Stability against breakup of charges (−1, +2, −1, +1) of masses (10, 3, 2, 1)

Four point charges move in continuous three-dimensional space, with H = Σ pᵢ²/2mᵢ + Σᵢ<ⱼ qᵢqⱼ/rᵢⱼ and ħ = 1. Particles 1 to 4 have charges −1, +2, −1, +1 and masses 10, 3, 2, 1. E is the bottom of the spectrum, at zero total momentum. Labels such as 12 name groups of particles. Is there a bound state, and by how much?

All bounds are rounded outwards (lower ones down, upper ones up). Percentages come from the printed numbers and, except the first trial function's, are rounded down.

By the HVZ theorem the continuum starts at the lowest breakup into two fragments. A trial energy proves binding only against lower bounds on those. A fragment with no attraction counts as 0, and a pair with attraction −g/r and ν = 1/mᵢ + 1/mⱼ has −g²/(2ν). Triples are bounded below by a verified local energy (Barta) or by their pairs. Upper bounds come from Gaussians or from their own breakups. Rounded outwards:
12: g = 2, ν = 13/30, energy [−4.615385, −4.615384]
14: g = 1, ν = 1.1, energy [−0.454546, −0.454545]
23: g = 2, ν = 5/6, energy −2.4
34: g = 1, ν = 1.5, energy [−0.333334, −0.333333]
123: [−5.510360, −5.497752], at least 19% below its pair 12
124: [−4.621200, −4.615384], not shown to be below its pair 12
134: [−0.456390, −0.454545], not shown to be below its pair 14
234: [−2.402860, −2.400000], not shown to be below its pair 23

The breakups are:
fragments | their charges | energy
123 + 4 | 0, +1 | [−5.510360, −5.497752]
12 + 34 | +1, 0 | [−4.948719, −4.948717]
124 + 3 | +2, −1 | [−4.621200, −4.615384]
14 + 23 | 0, +1 | [−2.854546, −2.854545]
234 + 1 | +2, −1 | [−2.402860, −2.400000]
134 + 2 | −1, +2 | [−0.456390, −0.454545]
13 + 24 | −2, +3 | 0
The lowest is 123 + 4.

A first trial function is exp(−Σ aᵢⱼrᵢⱼ²), with a₁₂ = 5.9, a₁₄ = 0.0016, a₂₃ = 0.51, a₃₄ = 8.5×10⁻⁴ and the rest zero. Its kinetic energy is (3/2)Σaν ≈ (3/2)(5.9 × 13/30 + 0.0016 × 1.1 + 0.51 × 5/6 + 8.5×10⁻⁴ × 1.5) ≈ 4.48. Each ⟨1/r⟩ is √(8/(πΩ)), where Ω is the pair's resistance in a network of conductances aᵢⱼ: Ω₁₂ = 0.1695, Ω₁₃ = 2.128, Ω₁₄ = 408.4, Ω₂₃ = 1.959, Ω₂₄ = 408.5, Ω₃₄ = 409.1. The potential energy is −2 × 3.876 + 1.094 − 0.07896 − 2 × 1.140 + 2 × 0.07895 − 0.07890 ≈ −8.94. The total, about −4.46, is 19% short of −5.510360.

Sums of such Gaussians, with every aᵢⱼ locally optimized as a random search adds terms, under a growing cap on their widths, give in ball arithmetic the upper bounds U. Margins are relative, and rounded down.
Gaussians | U | margin below −5.510360 | below −5.497752 (no proof) | seconds
1 | −4.5936 | −16.7% | −16.5% | 0.09
3 | −5.2945 | −3.92% | −3.70% | 0.3
8 | −5.4700 | −0.733% | −0.505% | 1
20 | −5.496008 | −0.261% | −0.0318% | 2.1
60 | −5.497732 | −0.230% | −3.64×10⁻⁴% | 4.5
200 | −5.497776 | −0.229% | 4.36×10⁻⁴% | 17

The best U is 2.4×10⁻⁵ below the fragments' own upper bound, but two upper bounds prove nothing. Binding stays unproved until 123 + 4 can be shown to lie above −5.497776. A separate splitting of H into triples gives E ≥ −5.554, so the binding energy is at most 0.0563.

In the last trial state (⟨1/r⟩ is rounded so as to raise the energy, and ⟨r⟩ is uncertified):
pairs | qᵢqⱼ | ⟨1/r⟩ | ⟨r⟩ | ⟨r⟩ of the pair alone
12 | −2 | 4.5339 | 0.333 | 0.325
13 | +1 | 1.5183 | 0.909 | –
14 | −1 | 0.0076632 | 155 | 1.65
23 | −2 | 1.7230 | 0.885 | 0.625
24 | +2 | 0.0076633 | 155 | –
34 | −1 | 0.0076631 | 155 | 2.25